An electron in a plane on a dipole of charges ±1 at a separation of 0.4: a lower bound from the local energy, built term by term

An electron moves in the xz plane around two fixed point charges on the z axis: A, of charge 1, at z = −0.2, and B, of charge −1, at z = 0.2. Its distances are a from A and b from B. E is the ground-state energy. In atomic units, without the constant Coulomb energy between A and B,
  H = −∇²/2 + V, with V = 1/b − 1/a.
A large variational calculation gives E ≈ −0.164814 (computed), and the continuum starts at 0. The task is to prove a lower bound without a basis set.

Use the elliptic coordinates λ = 5(a + b)/2 and μ = 5(a − b)/2, and let p = λ² − μ², so that λ ≥ 1, −1 ≤ μ ≤ 1 and V = 10μ/p. The lowest state is unique and has no nodes, so it is a function of λ and μ. With Δ = ∇²,
  |∇λ|² = 25(λ² − 1)/p, |∇μ|² = 25(1 − μ²)/p, ∇λ·∇μ = 0, Δλ = 25λ/p, Δμ = −25μ/p.

The local energy of φ = exp(−S) is
  W = Hφ/φ = V + ΔS/2 − |∇S|²/2.
For any state ψ of this form, integration by parts gives ⟨ψ|H − W|ψ⟩ = ∫|∇ψ − ψ∇φ/φ|²/2 ≥ 0, so E ≥ inf W (Barta's inequality). Here S must be finite inside the region. It may have cusps, but no kink across a line, which would add a delta function to W. W is concave in the coefficients of S, so optimizing them is a convex problem with one constraint for each configuration, and only a few constraints are active. Adding a multiple of f to S changes W at the rate Δf/2 − ∇S·∇f. It can raise the best bound by at most its coefficient times the sum of these rates, weighted by the active constraints' Lagrange multipliers. Limits are for ε → 0⁺. Where W diverges, the constraint is that its leading coefficient is not negative, and the rates are those of that coefficient. The rates use the printed coefficients. Multipliers and optimized values are only computed. The multipliers add up to 1, apart from those where W diverges, and negligible ones are left out. “Proved” means that W ≥ the bound, with its denominators cleared, was verified rigorously for all configurations by Bernstein subdivision. Proved bounds are rounded down, and the gaps and their percentages come from the bounds and E as printed.

Start with S = αλ + βμ, for which
  W = −25α²(λ² − 1)/(2p) − 25β²(1 − μ²)/(2p) + 25αλ/(2p) + 5(4 − 5β)μ/(2p).
With β = 0.54 and α = 0.29, E ≥ −1.06 is proved, which leaves a gap of 0.90 to the computed E.
At the optimum, the active constraints are:
  (1) λ = 1/ε + 1, μ = 1 (far away, on the axis, on the side of B): W → −25α²/2, multiplier 0.75
  (2) λ = 1, μ = −0.64 (between A and B, 0.072 from A): W = −25β²/2 + 15625α/738 + 5000β/369 − 4000/369, multiplier 0.25
Constraint (2) lies on λ = 1, where
  W = −25β²/2 + 25α/(2(1 − μ²)) + 5(4 − 5β)μ/(2(1 − μ²)).

Each new term comes from a scan of simple ones, with constants sized from the variational wave function. Every candidate in turn is added, with all the coefficients roughly optimized, and one is picked by how much of the gap it closes, with a penalty for a long Δf. The other candidates shown are sampled afterwards, favouring those that gain, but leaving out any that beat it or nearly tie. Pairs of the candidates shown are tried too, though some may be skipped. A pair is kept only if it looks clearly better than those tried that include the term picked and have no tiny coefficient. The search also tries dropping a term that it added earlier, or changing any constant in it. These tries are reported only when they are adopted.

Round 1. About 40 candidates are tried for a term γf, including these:
  f = μ²/(2 + μ²), Δf = (50(1 − 2μ²)/(2 + μ²) + 50(6μ⁴ − 5μ²)/(2 + μ²)² + 200(μ⁴ − μ⁶)/(2 + μ²)³)/p.
  f = μ², Δf = 50(1 − 2μ²)/p.
  f = 1/λ, Δf = 25(1/λ − 2/λ³)/p.
  f = ln(2 + λ), Δf = (25λ/(2 + λ) − 25(λ² − 1)/(2 + λ)²)/p.
  f = μ⁴/λ², Δf = 150(2μ²/λ² − μ⁴/λ⁴ − 2μ⁴/λ²)/p.
With all the coefficients optimized again:
  f | rates at (1), (2) | weighted sum | best γ | bound
  μ²/(2 + μ²) | 0, 2.7 | 0.68 | 0.19 | −0.94
  μ² | 0, 25 | 6.3 | 0.049 | −0.81
  1/λ | 0, −21 | −5.3 | −0.10 | −0.73
  ln(2 + λ) | 0, 7.1 | 1.8 | 0.46 | −0.36
  μ⁴/λ² | 0, 54 | 14 | 0.0055 | −0.99
Keep ln(2 + λ), so that S = αλ + βμ + γ ln(2 + λ).
With γ = 0.46, β = 0.5 and α = 0.17, E ≥ −0.367 is proved, which leaves a gap of 0.20.
At the optimum, the active constraints are:
  (1) λ = 3.6, μ = −0.62 (0.60 from A): multiplier 0.9
  (2) λ = 1, μ = −0.63 (between A and B, 0.074 from A): multiplier 0.1

Round 2. About 40 candidates are tried for a term δf, including these:
  f = ln(20 + λ² − μ²), Δf = (100(λ² − μ² − λ⁴ + μ⁴)/(20 + λ² − μ²)² − 100(1 − λ² − μ²)/(20 + λ² − μ²))/p.
  f = ln(λ² + μ²), Δf = 100/(λ² + μ²)².
  f = 1/(3 − μ), Δf = (50(1 − μ²)/(3 − μ)³ − 25μ/(3 − μ)²)/p.
  f = μ⁵, Δf = 125(4μ³ − 5μ⁵)/p.
  f = μ²/(20 + λ), Δf = (50(1 − 2μ²)/(20 + λ) − 25λμ²/(20 + λ)² + 50μ²(λ² − 1)/(20 + λ)³)/p.
  f = μ².
With all the coefficients optimized again:
  f | rates at (1), (2) | weighted sum | best δ | bound
  ln(20 + λ² − μ²) | −0.42, 0.79 | −0.30 | −0.011 | −0.360
  ln(λ² + μ²) | −2.9, 37 | 1.1 | 0.011 | −0.354
  1/(3 − μ) | 0.026, 0.56 | 0.079 | 2.8 | −0.187
  μ⁵ | −2.9, −62 | −8.8 | −0.0061 | −0.326
  μ²/(20 + λ) | 0.054, 1.1 | 0.16 | 1.1 | −0.234
  μ² | 1.2, 24 | 3.5 | 0.055 | −0.220
Keep 1/(3 − μ), so that S = αλ + βμ + γ ln(2 + λ) + δ/(3 − μ).
With δ = 2.77, γ = 0.421, β = 0.37 and α = 0.1227, E ≥ −0.189 is proved, which leaves a gap of 0.024.
At the optimum, the active constraints are:
  (1) λ = 3.6, μ = −0.69 (0.58 from A): multiplier 0.57
  (2) λ = 3.6, μ = 1 (on the axis, 0.52 from B): multiplier 0.21
  (3) λ = 1/ε + 1, μ = 0 (far away, in the midplane): W → −25α²/2, multiplier 0.16
  (4) λ = 1, μ = −0.7 (between A and B, 0.060 from A): multiplier 0.06
Constraint (2) lies on μ = 1, where
  W = 25γλ/(2(2 + λ)(λ² − 1)) − 25γ/(2(2 + λ)²) − 5(20β + 5δ − 16)/(8(λ² − 1)) + 25αλ/(2(λ² − 1)) − 25(α + γ/(2 + λ))²/2.

Round 3. About 35 candidates are tried for a term ηf, including these:
  f = ln(200 + λ²), Δf = (50(2λ² − 1)/(200 + λ²) + 100(λ² − λ⁴)/(200 + λ²)²)/p.
  f = 1/(1.5 − μ), Δf = (50(1 − μ²)/(1.5 − μ)³ − 25μ/(1.5 − μ)²)/p.
  f = ln(50 + λ²), Δf = (50(2λ² − 1)/(50 + λ²) + 100(λ² − λ⁴)/(50 + λ²)²)/p.
  f = μ².
With all the coefficients optimized again:
  f | rates at (1), (2), (3), (4) | weighted sum | best η | bound
  ln(200 + λ²) | 0.060, 0.063, 0, 0.24 | 0.062 | 0.091 | −0.1849
  1/(1.5 − μ) | 0.12, −4.2, 0, 2.9 | −0.64 | −0.026 | −0.1818
  ln(50 + λ²) | 0.094, 0.098, 0, 0.96 | 0.13 | 0.083 | −0.1863
  μ² | 0.93, −2.1, 0, 21 | 1.3 | 0.015 | −0.1712
Keep μ², so that S = αλ + βμ + γ ln(2 + λ) + δ/(3 − μ) + ημ².
With η = 0.0145, δ = 2.4, γ = 0.4165, β = 0.4231 and α = 0.1171, E ≥ −0.1715 is proved, which leaves a gap of 0.0067.
At the optimum, the active constraints are:
  (1) λ = 3.5, μ = −0.38 (0.62 from A): multiplier 0.785
  (2) λ = 1/ε + 1, μ = 0 (far away, in the midplane): W → −25α²/2, multiplier 0.2
  (3) λ = 1, μ = −0.4 (between A and B, 0.12 from A): multiplier 0.01
  (4) λ = 1, μ = 0.8 (between A and B, 0.040 from B): multiplier 0.005
  (5) λ = 1, μ = ε − 1 (at A): εW → 25α/4 + 25β/4 + 25γ/12 + 25δ/64 − 25η/2 − 5, multiplier 0.15
Constraint (2) lies on λ = 1/ε + 1, where
  W → −25α²/2.

Round 4. About 35 candidates are tried for a term ζf, including these:
  f = μ⁵.
  f = ln(λ), Δf = 25/(λ²p).
  f = μ²/(20 + λ).
  f = ln(200 + λ²).
With all the coefficients optimized again:
  f | rates at (1), (2), (3), (4), (5) | weighted sum | best ζ | bound
  μ⁵ | −1.0, 0, −17, 23, 31 | 3.8 | 0.000099 | −0.1709
  ln(λ) | −1.2, 0, 15, 35, 6.3 | 0.33 | 0.0046 | −0.1704
  μ²/(20 + λ) | 0.099, 0, 1.5, −2.8, −0.61 | −0.013 | no gain (meaning under about 1% of what is left to gain)
  ln(200 + λ²) | 0.068, 0, 0.15, 0.35, 0.062 | 0.066 | 0.082 | −0.1687
Keep ln(200 + λ²), so that S = αλ + βμ + γ ln(2 + λ) + δ/(3 − μ) + ημ² + ζ ln(200 + λ²).
With ζ = 0.08, η = 0.0145, δ = 2.4, γ = 0.4298, β = 0.423 and α = 0.11194, E ≥ −0.1688 is proved, which leaves a gap of 0.0040.
At the optimum, the active constraints are:
  (1) λ = 3.1, μ = −0.38 (0.54 from A): multiplier 0.45
  (2) λ = 16, μ = −0.4 (3.1 from A): multiplier 0.34
  (3) λ = 3.1, μ = 0.8 (0.46 from B): multiplier 0.13
  (4) λ = 3.1, μ = −1 (on the axis, 0.42 from A): multiplier 0.06
  (5) λ = 1, μ = −0.4 (between A and B, 0.12 from A): multiplier 0.02
  (6) λ = 1, μ = ε − 1 (at A): εW → 25α/4 + 25β/4 + 25γ/12 + 25δ/64 + 25ζ/402 − 25η/2 − 5, multiplier 0.13
Constraint (4) lies on μ = −1, where
  W = 25γλ/(2(2 + λ)(λ² − 1)) − 25γ/(2(2 + λ)²) + 25ζ/(200 + λ²) + 25ζλ²/((200 + λ²)(λ² − 1)) − 50ζλ²/(200 + λ²)² + 5(80β + 5δ − 160η − 64)/(32(λ² − 1)) + 25αλ/(2(λ² − 1)) − 25(α + γ/(2 + λ) + 2ζλ/(200 + λ²))²/2.

Round 5. About 35 candidates are tried for a term κf, including these:
  f = 1/(1.5 − μ).
  f = ln(50 + λ² − μ²), Δf = (100(λ² − μ² − λ⁴ + μ⁴)/(50 + λ² − μ²)² − 100(1 − λ² − μ²)/(50 + λ² − μ²))/p.
  f = ln(50 + λ²).
  f = ln(20 + λ²), Δf = (50(2λ² − 1)/(20 + λ²) + 100(λ² − λ⁴)/(20 + λ²)²)/p.
  f = λ², Δf = 50(2λ² − 1)/p. It makes ε²W → −50κ² at λ = 1/ε + 1, μ = 0, so κ = 0.
  f = μ²/λ, Δf = 25(2/λ − 2μ²/λ³ − 3μ²/λ)/p.
  f = μ⁵.
With all the coefficients optimized again:
  f | rates at (1), (2), (3), (4), (5), (6) | weighted sum | best κ | bound
  1/(1.5 − μ) | 0.084, 0.0033, −1.3, 0.23, 1.0, 1 | 0.034 | no gain
  ln(50 + λ² − μ²) | 0.17, −0.34, 0.27, 0.29, −0.059, 0.5 | 0.077 | 0.033 | −0.1676
  ln(50 + λ²) | 0.21, −0.34, 0.23, 0.24, 0.58, 0.25 | 0.067 | 0.037 | −0.1674
  ln(20 + λ²) | 0.18, −0.40, 0.19, 0.20, 1.4, 0.60 | 0.088 | 0.042 | −0.1668
  μ²/λ | 1.1, 0.0094, −0.19, −0.049, 30, −19 | −1.4 | no gain
  μ⁵ | −1.3, −0.057, 0.92, 7.3, −17, 31 | 3.6 | 0.000097 | −0.1684
Keep ln(20 + λ²), so that S = αλ + βμ + γ ln(2 + λ) + δ/(3 − μ) + ημ² + ζ ln(200 + λ²) + κ ln(20 + λ²).
With κ = 0.04, ζ = 0.3, η = 0.0145, δ = 2.403, γ = 0.5006, β = 0.4228 and α = 0.08238, E ≥ −0.16687 is proved, which leaves a gap of 0.0021.

In all, S = 0.08238λ + 0.4228μ + 0.5006 ln(2 + λ) + 2.403/(3 − μ) + 0.0145μ² + 0.3 ln(200 + λ²) + 0.04 ln(20 + λ²)
gives E ≥ −0.16687. The gap is 0.23% of the first one, and 1.2% of the binding energy. Optimized, all the terms give −0.1668, and leaving out one that was added earlier would give:
  without ln(2 + λ): −0.51
  without 1/(3 − μ): −0.215
  without μ²: −0.1829
  without ln(200 + λ²): −0.1711